Weighted Anderson clusters for the spin-(½, 1) Heisenberg two-leg ladder with four-spin exchange

Each cell n ∈ ℤ has spins aₙ and bₙ of lengths ½ and 1 (ħ = 1), and

H = Σₙ [aₙ·aₙ₊₁ + bₙ·bₙ₊₁ + 0.5 aₙ·bₙ + (aₙ·aₙ₊₁)(bₙ·bₙ₊₁)].

Bound the ground-state energy per cell, e, by sharing each coupling among its copies in a finite cluster, equally and then optimally.

Gaps come from the printed, rounded bounds.

If the translates of K add up to H, then e is at least K's lowest level. All bounds are verified and rounded outwards. On the consecutive sites a₁, b₁, a₂, b₂ (written a₁…b₂), equal shares give

K = a₁·a₂ + b₁·b₂ + (1/4) (a₁·b₁ + a₂·b₂) + (a₁·a₂)(b₁·b₂).

For total spin 1, with a₁ + b₁ and a₁ + b₁ + a₂ of lengths (½, 0), (½, 1), (3/2, 1) or (3/2, 2), the matrix is [[0, −17√2/24, 5/6, 0], [−17√2/24, −23/24, −5√2/24, 5√10/24], [5/6, −5√2/24, −29/48, −7√5/48], [0, 5√10/24, −7√5/48, −27/16]]. The sectors of K begin at −(5 + √2)/4 ≈ −1.604 for total spin 0 (2 multiplets), −2.283 for 1 (4), −0.945 for 2 (3) and 1.75 for 3 (1). The lowest is a root of 128λ³ + 272λ² − 192λ − 333. So e ≥ −2.283.

On b₁…b₃, equal shares give

K = a₂·a₃ + (1/2) (b₁·b₂ + b₂·b₃) + (1/4) (a₂·b₂ + a₃·b₃) + (a₂·a₃)(b₂·b₃).

The sectors of K begin at −1.720 for total spin 0 (4 multiplets), −1.951 for 1 (9), −1.702 for 2 (8), −0.591 for 3 (4) and 1.75 for 4 (1). So e ≥ −1.951.

The lowest multiplet has ⟨b₁·b₂⟩ = −1.82 and ⟨b₂·b₃⟩ = 0.07; ⟨a₂·b₂⟩ = −0.20 and ⟨a₃·b₃⟩ = −0.42. To first order, moving part of a positive coupling to a copy with a higher mean raises the level. Optimizing and rounding gives

K = a₂·a₃ + 0.4 b₁·b₂ + 0.6 b₂·b₃ + 0.35 a₂·b₂ + 0.15 a₃·b₃ + (a₂·a₃)(b₂·b₃).

The sectors of K begin at −1.659 for total spin 0, −1.809 for 1, −1.800 for 2, −0.640 for 3 and 1.75 for 4. So e ≥ −1.809. This cluster's −1.806 in the table below uses the shares before rounding.

Matrix-product states of bond dimension χ give e ≤ −1.519 (χ = 2), −1.559 (χ = 4), −1.581 (χ = 8), −1.587 (χ = 16), −1.589 (χ = 32) and −1.590 (χ = 48). For 9 of the 14 clusters tried, picked by their results, the table has the lower bound with equal shares, that level's total spin, and the bound with optimized shares. A gap is the distance to −1.590 as a fraction of |e| ≈ 1.590.

cluster | spins | states | equal shares | total spin | gap | optimized | gap | time
a₁…b₂ | 4 | 36 | −2.283 | 1 | 44% | −2.283 | 44% | 0.01 s
b₁…b₃ | 5 | 108 | −1.951 | 1 | 23% | −1.806 | 14% | 0.02 s
a₁…b₃ | 6 | 216 | −1.826 | ½ | 15% | −1.734 | 9.1% | 0.03 s
b₁…b₄ | 7 | 648 | −1.864 | ½ | 17% | −1.710 | 7.5% | 0.2 s
a₁…b₄ | 8 | 1296 | −1.788 | 1 | 12% | −1.696 | 6.7% | 0.4 s
a₁…a₅ | 9 | 2592 | −1.950 | 3/2 | 23% | −1.696 | 6.7% | 0.9 s
b₁…b₅ | 9 | 3888 | −1.742 | 1 | 9.6% | −1.657 | 4.2% | 0.8 s
a₁…b₅ | 10 | 7776 | −1.722 | 3/2 | 8.3% | −1.644 | 3.4% | 2 s
a₁…a₆ | 11 | 15552 | −1.853 | 1 | 17% | −1.644 | 3.4% | 5 s

So −1.644 ≤ e ≤ −1.590. The lower bound comes from the row a₁…b₅, by a separate certificate that is not printed. Optimized, b₁…b₄ already beats the −1.722 of ten spins with equal shares. On a₁…b₄ optimizing gains 0.092. With the rest kept equal, reweighting aₙ·aₙ₊₁ and bₙ·bₙ₊₁ alone recovers 47% of the unrounded gain; aₙ·bₙ alone, 6%; (aₙ·aₙ₊₁)(bₙ·bₙ₊₁) alone, 8% (separate gains need not add up).

On a₁…b₅, the rounded shares below, listed from left to right, prove e ≥ −1.646. This cluster's −1.644 in the table above uses the shares before rounding. At the optimum, some state of the lowest level gives all copies of a term one mean. The means are uncertified.

term | copies' means at equal shares | new shares | common mean at the optimum | trial state
aₙ·aₙ₊₁ | 0.12, 0.15, 0.15, 0.12 | 0.17, 0.33, 0.33, 0.17 | 0.049 | 0.008
bₙ·bₙ₊₁ | −1.54, −1.29, −1.29, −1.54 | 0.16, 0.34, 0.34, 0.16 | −1.355 | −1.312
aₙ·bₙ | −0.78, −0.02, −0.58, −0.02, −0.78 | 0.03, 0.14, 0.16, 0.14, 0.03 | −0.386 | −0.429
(aₙ·aₙ₊₁)(bₙ·bₙ₊₁) | −0.21, −0.23, −0.23, −0.21 | 0.16, 0.34, 0.34, 0.16 | −0.145 | −0.072

Periodic rings have the uncertified energies per cell −1.6817 for 4 cells (below [−1.644, −1.590]), −1.5203 for 5 (above) and −1.6179 for 6 (inside).

With coupling J on (aₙ·aₙ₊₁)(bₙ·bₙ₊₁), the cluster b₁…b₃ has these rounded best shares. The upper bounds use χ ≤ 16.

J | equal-share bound | shares of bₙ·bₙ₊₁ | aₙ·bₙ | e ≥ | e ≤
0.25 | −2.099 | 0.4, 0.6 | 0.4, 0.1 | −2.079 | −1.863
0.5 | −1.935 | 0.3, 0.7 | 0.4, 0.1 | −1.869 | −1.733
1.5 | −2.230 | 0.4, 0.6 | 0.3, 0.2 | −2.023 | −1.722
2 | −2.571 | 0.35, 0.65 | 0.3, 0.2 | −2.252 | −1.886